Is the CCSD density matrix that of any state? NSiO⁻ with Si–O at 1.9 Å, (12e, 10o)

The model geometry is linear, with these bond lengths in Å: Si–N 1.58; Si–O 1.56. From there Si–O is set to 1.9 Å, the pieces moving rigidly. H is the Coulomb Hamiltonian of 12 electrons in the 10 natural orbitals of a ¹A₁ CASSCF/cc-pVDZ solution, with 9 inner orbitals (7 a₁, 1 b₁, 1 b₂) kept full. This finite model is defined by its integrals in double precision, and its lower bounds say nothing about the continuum.

Orbitals (C2v labels; main atomic weights):
1 (b₁), 2 (b₂): π(Si–O); O 2p 77%, Si 3p 20%
3 (a₁): σ(Si–N, Si–O); Si 3s 50%, N 2p 34%
4 (b₁), 5 (b₂): mixed π; N 2p 63%, Si 3p 21%
6 (a₁): σ(Si–N, Si–O); O 2p 48%, N 2p 32%
7 (a₁): σ*(Si–N, Si–O); Si 3s 41%, O 2p 30%
8 (b₁), 9 (b₂): π*(Si–N, Si–O); Si 3p 57%, N 2p 32%
10 (a₁): σ*(Si–N, Si–O); Si 3p 41%, N 2p 10%, non-valence 30%

The determinant Φ with occupations |2222220000⟩ lies at −418.0874 hartree. E is H's lowest singlet eigenvalue, in millihartree (mEh) from there, and −E will be called the correlation energy. Which positivity conditions do the CCSD moments break, and does that take the CCSD energy below E?

Energy bounds are rounded outwards (lower ones down, upper ones up), and the Hartree–Fock, MP2, CCSD and CCSD(T) energies towards E. The bounds' gaps, and the percentages that follow, come from the printed numbers.

⟨H⟩ is linear in the one- and two-electron density matrices (the moments), so its minimum under conditions that every state obeys is a lower bound, here certified in interval arithmetic. The minimizing moments are called the optimum. With annihilators a, occupations n = a†a and their total N, ⟨B†B⟩ ≥ 0 for any linear combination B of monomials aa (D), a†a† (Q) or a†a (G). For aaa (T1) or a†aa (T2), the three-electron terms cancel in ⟨B†B + BB†⟩ ≥ 0. The moments are spin-invariant, and obey the sum rules ⟨X(N − 12)⟩ = ⟨XS_z⟩ = 0 for X = 1 or a†a.

Full CI (3,588 ¹A₁ functions) gives a state Ψ with the leading weights |2222220000⟩ 0.842, |2222202000⟩ 0.019, |2221120110⟩ 0.016, |2220220200⟩ 0.011, |2222020020⟩ 0.011, |2221211100⟩ 0.011. Ψ proves E ≤ −201.29 and is numerically exact, so a lower bound's gap to that is its own slack. MP2, CCSD (iterated from the CISD amplitudes) and CCSD(T) are floating-point values for the same H, on the restricted Hartree–Fock solution that Φ relaxes to. Its HOMO–LUMO gap is 0.52 hartree. In mEh from Φ, it lies at −10.88, MP2 at −187.03, CCSD at −187.65 and CCSD(T) at −199.29.

The CCSD moments are symmetrized matrix elements between its left (Λ) and right states. They obey the sum rules and give its energy, but since the two states differ, squares need not be positive. Like the optima, they are uncertified. In this selection, n with no arrow counts both spins, and S is an orbital's spin.
rounded mean of | Ψ | CCSD | DQG+T1+T2 | DQG
n₁, n₂ | 1.972 | 1.983 | 1.969 | 1.953
n₃ | 1.958 | 1.965 | 1.955 | 1.944
n₄, n₅ | 1.927 | 1.941 | 1.923 | 1.906
n₆ | 1.898 | 1.914 | 1.894 | 1.886
n₇ | 0.127 | 0.103 | 0.135 | 0.192
n₈, n₉ | 0.099 | 0.074 | 0.104 | 0.115
n₁₀ | 0.021 | 0.022 | 0.022 | 0.030
a†₇↑a†₇↓a₆↓a₆↑ | −0.136 | −0.133 | −0.139 | −0.166
a†₈↑a†₈↓a₄↓a₄↑ | −0.112 | −0.107 | −0.115 | −0.137
a†₇↑a†₇↓a₃↓a₃↑ | −0.057 | −0.053 | −0.058 | −0.038
S₆·S₇ | −0.027 | −0.021 | −0.025 | −0.022
S₄·S₈ | −0.025 | −0.020 | −0.024 | −0.021

An eigenvalue is the least value of a condition's mean square over B with coefficients of norm 1. For the CCSD moments:
condition | eigenvalue | its operator B
D | −0.00030 | 0.70 a₉↓a₈↑ − 0.70 a₉↑a₈↓ + …
Q | −0.00045 | 0.66 a†₄↑a†₅↓ − 0.66 a†₄↓a†₅↑ − 0.23 a†₁↑a†₂↓ + 0.23 a†₁↓a†₂↑ + …
G | −0.00078 | 0.41 a†₁↑a₈↑ + 0.41 a†₁↓a₈↓ − 0.41 a†₂↑a₉↑ − 0.41 a†₂↓a₉↓ − 0.27 a†₆↑a₇↑ + …
T1 | −0.00018 | 0.65 a₉↓a₉↑a₂↑ − 0.31 a₉↓a₈↑a₁↑ + 0.30 a₉↓a₉↑a₅↑ + 0.29 a₉↓a₇↑a₃↑ + 0.22 a₉↑a₈↓a₁↑ + …
T2 | −0.00095 | 0.27 n₇↓a₇↑ + 0.24 n₈↓a₇↑ + 0.24 n₉↓a₇↑ + 0.22 n₈↑a₇↑ + 0.22 n₉↑a₇↑ + …

CCSD violates D, for example on orbitals 1, 2 [π(Si–O)], 4, 5 [mixed π] and 8, 9 [π*(Si–N, Si–O)]. Take B₁ = a₂↑a₁↑, B₂ = a₅↑a₄↑ and B₃ = a₉↑a₈↑.
rounded mean of | Ψ | CCSD
B₁†B₁ = n₁↑n₂↑ | 0.97366 | 0.98284
B₂†B₂ = n₄↑n₅↑ | 0.93214 | 0.94339
B₃†B₃ = n₈↑n₉↑ | 0.00769 | 0.00250
B₁†B₂ = a†₁↑a†₂↑a₅↑a₄↑ | −0.00110 | −0.00087
B₁†B₃ = a†₁↑a†₂↑a₉↑a₈↑ | 0.02508 | 0.01878
B₂†B₃ = a†₄↑a†₅↑a₉↑a₈↑ | −0.05339 | −0.04716
For B = B₁ − 2B₂ − 37B₃, the last column gives ⟨B†B⟩ = 0.98284 + 4×0.94339 + 1369×0.00250 + 4×0.00087 − 74×0.01878 − 148×0.04716 = −0.18702, against 5.47659 in Ψ.

CCSD violates Q, for example on orbitals 4, 5 [mixed π] and 8, 9 [π*(Si–N, Si–O)]. Take B₁ = a†₈↑a†₉↑ and B₂ = a†₄↑a†₅↑.
rounded mean of | Ψ | CCSD
B₁†B₁ = (1−n₈↑)(1−n₉↑) = 1 − n₈↑ − n₉↑ + n₈↑n₉↑ | 0.90912 | 0.92804
B₂†B₂ = (1−n₄↑)(1−n₅↑) = 1 − n₄↑ − n₅↑ + n₄↑n₅↑ | 0.00526 | 0.00222
B₁†B₂ = a₉↑a₈↑a†₄↑a†₅↑ = a†₄↑a†₅↑a₉↑a₈↑ | −0.05339 | −0.04716
In the last column the cross term's size exceeds the Cauchy–Schwarz limit √(0.92804×0.00222) = 0.04539. For B = B₁ + 17B₂, ⟨B†B⟩ = 0.92804 + 289×0.00222 − 34×0.04716 = −0.03382, against 0.61400 in Ψ.

CCSD violates G, for example on orbitals 4, 5 [mixed π] and 8, 9 [π*(Si–N, Si–O)]. Take B₁ = a†₈↑a₅↓ and B₂ = a†₄↑a₉↓.
rounded mean of | Ψ | CCSD
B₁†B₁ = n₅↓(1−n₈↑) = n₅↓ − n₅↓n₈↑ | 0.92324 | 0.93865
B₂†B₂ = (1−n₄↑)n₉↓ = n₉↓ − n₄↑n₉↓ | 0.00908 | 0.00530
B₁†B₂ = a†₅↓a₈↑a†₄↑a₉↓ = −a†₄↑a†₅↓a₉↓a₈↑ | 0.07696 | 0.07110
In the last column the cross term's size exceeds the Cauchy–Schwarz limit √(0.93865×0.00530) = 0.07053. For B = B₁ − 13B₂, ⟨B†B⟩ = 0.93865 + 169×0.00530 − 26×0.07110 = −0.01425, against 0.45680 in Ψ.

The lower bounds L are:
conditions | L | gap over −E | seconds
DQ | −2364.14 | 1074% | 0.3
DQG | −229.01 | 14% | 0.4
DQG+T1 | −221.67 | 10% | 1.1
DQG+T1+T2 | −204.23 | 1.5% | 8.7
Each comes with an identity ⟨H⟩ − L = a sum of squares, which holds for any moments that obey the sum rules. Split by condition, the certificates found give, in mEh:
certificate | moments | D | Q | G | T1 | T2 | rounding | ⟨H⟩ − L
DQ | Ψ | 765.03 | 1397.82 | – | – | – | 0.00 | 2162.85
DQ | CCSD | 758.93 | 1417.56 | – | – | – | 0.00 | 2176.49
DQG | Ψ | 1.60 | 6.64 | 19.47 | – | – | 0.01 | 27.72
DQG | CCSD | 1.64 | 6.40 | 33.31 | – | – | 0.01 | 41.36
DQG+T1 | Ψ | 0.31 | 2.67 | 10.68 | 6.71 | – | 0.01 | 20.38
DQG+T1 | CCSD | 0.30 | 3.15 | 24.76 | 5.81 | – | 0.00 | 34.02
DQG+T1+T2 | Ψ | 0.00 | 0.10 | 0.83 | 0.00 | 2.00 | 0.01 | 2.94
DQG+T1+T2 | CCSD | 0.00 | 0.29 | 3.66 | 0.00 | 12.62 | 0.01 | 16.58

CCSD is at least 13.64 mEh above E (about 6.8% of −E), although no state has its moments. CCSD(T) is at least 2.00 mEh above E (about 0.99% of −E). MP2 is at least 14.26 mEh above E (about 7.1% of −E).